Casimir inequalities for a spin-½ Heisenberg strip with four sites and one pentagon per cell

Each cell n ∈ ℤ has spins aₙ, bₙ, cₙ and dₙ of length ½ (ħ = 1), and

H = Σₙ [4 (aₙ·bₙ + dₙ·aₙ₊₁ + bₙ·cₙ + cₙ·dₙ) + 3 aₙ·aₙ₊₁].

Bound the ground-state energy per cell, e, in exact rationals by adding angular momenta.

Bounds and percentage ranges are rounded outwards (lower ends down, upper ends up), but a fraction's decimal after ≈ is rounded to the nearest. The gap and percentages come from the printed bounds.

Averaged over n, let x = ⟨aₙ·bₙ + dₙ·aₙ₊₁⟩/2, y = ⟨aₙ·aₙ₊₁⟩ and z = ⟨bₙ·cₙ + cₙ·dₙ⟩/2, so that e = 8x + 3y + 8z. A block here is two groups of spins, with one coupling inside each and one between them. The pairs in a group of total length A add up to [A(A + 1) − Σs(s + 1)]/2, and groups of lengths A ≥ B have a scalar product in [−B(A + 1), AB]. A block's lowest level, averaged over its images under the lattice's symmetries, is a linear inequality on the means, and a linear program combines these.

Single bonds give x ≥ −3/4, y ≥ −3/4 and z ≥ −3/4, so e ≥ −6 − 9/4 − 6 = −57/4 = −14.25.

Blocks of three spins:
- a₂·(d₁ + b₂) ≥ −½×(1 + 1), so x ≥ −1/2 (the last optimum had −3/4).
- a₂·(a₁ + a₃) ≥ −½×(1 + 1), so y ≥ −1/2 (was −3/4).
- c₁·(b₁ + d₁) ≥ −½×(1 + 1), so z ≥ −1/2 (was −3/4).
Then e = 8x + 3y + 8z ≥ −4 − 3/2 − 4 = −19/2 = −9.5. An optimal point is x = −1/2, y = −1/2, z = −1/2.

Blocks of four spins:
- a₂·(a₁ + d₁ + b₂) ≥ −½×(3/2 + 1), so 2x + y ≥ −5/4 (was −3/2).
Then e = 2x + 3(2x + y) + 8z ≥ −1 − 15/4 − 4 = −35/4 = −8.75. An optimal point is x = −1/2, y = −1/4, z = −1/2. Such blocks of five or six gain nothing in x, y and z alone.

Bring in the uncoupled p = ⟨aₙ·cₙ + cₙ·aₙ₊₁⟩/2, which must cancel in the end:
- a₂·(a₁ + d₁ + b₂ + a₃) ≥ −½×(2 + 1), so x + y ≥ −3/4.
- (a₁ + b₁ + c₁)² ≥ 3/4 (spin ½ or more) puts its three pairs' sum at or above (3/4 − 3×3/4)/2, so x + z + p ≥ −3/4.
- With a₁ + a₂ of length 0 or 1, −2 c₁·(a₁ + a₂) + a₁·a₂ is at least 0 − 3/4 = −3/4 or −1 + 1/4 = −3/4, so y − 4p ≥ −3/4.
Then e = (4/3)(x + y) + (20/3)(x + z + p) + (5/3)(y − 4p) + (4/3)z ≥ −1 − 5 − 5/4 − 2/3 = −95/12 ≈ −7.9167. An optimal point is x = −1/3, y = −5/12, z = −1/2, p = 1/12.

Bring in the uncoupled q = ⟨bₙ·dₙ⟩ and r = ⟨aₙ·dₙ + bₙ·aₙ₊₁⟩/2, which must cancel in the end:
- (a₁ + b₁ + c₁ + d₁ + a₂)² ≥ 3/4 (spin ½ or more) puts its ten pairs' sum at or above (3/4 − 5×3/4)/2, so 2x + y + 2z + 2p + q + 2r ≥ −3/2.
- With a₁ + b₁ of length 0 or 1, −2 d₁·(a₁ + b₁) + a₁·b₁ is at least 0 − 3/4 = −3/4 or −1 + 1/4 = −3/4, so x − 2q − 2r ≥ −3/4.
- With c₁ + d₁ of length 0 or 1, −2 a₁·(c₁ + d₁) + c₁·d₁ is at least 0 − 3/4 = −3/4 or −1 + 1/4 = −3/4, so z − 2p − 2r ≥ −3/4.
Then e = (8/5)(2x + y + 2z + 2p + q + 2r) + 4(x + z + p) + (4/5)(x − 2q − 2r) + (7/5)(y − 4p) + (4/5)(z − 2p − 2r) ≥ −12/5 − 3 − 3/5 − 21/20 − 3/5 = −153/20 = −7.65. An optimal point is x = −9/20, y = −3/20, z = −9/20, p = 3/20, q = 3/20, r = 0.

All two-group blocks of up to six among nine consecutive spins (ordered a₁, b₁, c₁, d₁, a₂, …), with 20 unknowns, stay at −153/20. The uncoupled p, q and r were picked with hindsight, by trying subsets of the means in this program's certificate.

From above, take products of blocks in which two groups at full length are coupled to their least total spin. The projection theorem gives the moments, and a bond between blocks has their product. Periods of 1 and 2 cells were searched.
- Single spins, repeated every cell: point a₁, c₁ up and b₁, d₁ down. Then x = −1/4, y = 1/4 and z = −1/4, so e ≤ −13/4 = −3.25.
- Pairs, repeated every cell: couple a₁ with b₁ to a singlet, so that ⟨a₁·b₁⟩ = −3/4; likewise c₁ with d₁. Then x = (−3/4 + 0)/2 = −3/8, y = 0 and z = (0 − 3/4)/2 = −3/8, so e ≤ −6.
- Up to five spins: nothing lower was found.

Numerically, locally translation-invariant density matrices on 11 spins certify e ≥ −6.995 (0.9 s for the best cluster tried), and a matrix-product state of bond dimension 32 certifies e ≤ −6.949 (0.7 s). The gap between the rational bounds −153/20 and −6 is 1.65, about 24% of |e| ≈ 6.949. By the numerical bounds, the rational lower bound's own error is 39 to 43% of that gap.

The matrix-product state has x = −0.4430, y = −0.0317, z = −0.4138, p = 0.1482, q = 0.1281 and r = −0.0597 (uncertified). Its excess over −153/20 is the sum of each inequality's slack times its multiplier:

inequality | slack | multiplier | product
2x + y + 2z + 2p + q + 2r ≥ −3/2 | 0.0598 | 8/5 | 0.0957
x + z + p ≥ −3/4 | 0.0414 | 4 | 0.1656
x − 2q − 2r ≥ −3/4 | 0.1702 | 4/5 | 0.1362
y − 4p ≥ −3/4 | 0.1255 | 7/5 | 0.1757
z − 2p − 2r ≥ −3/4 | 0.1592 | 4/5 | 0.1274

These products, from the rounded means, add up to 0.7006.

With coupling J on the x and z bonds, e = 2Jx + 3y + 2Jz. Leaving out the uncoupled pairs, the inequalities above give:

J | optimal x, y, z | e ≥
0 to 3/2 | −1/4, −1/2, −1/2 | −3/2 − (3/2)J
3/2 to 12 | −1/2, −1/4, −1/2 | −3/4 − 2J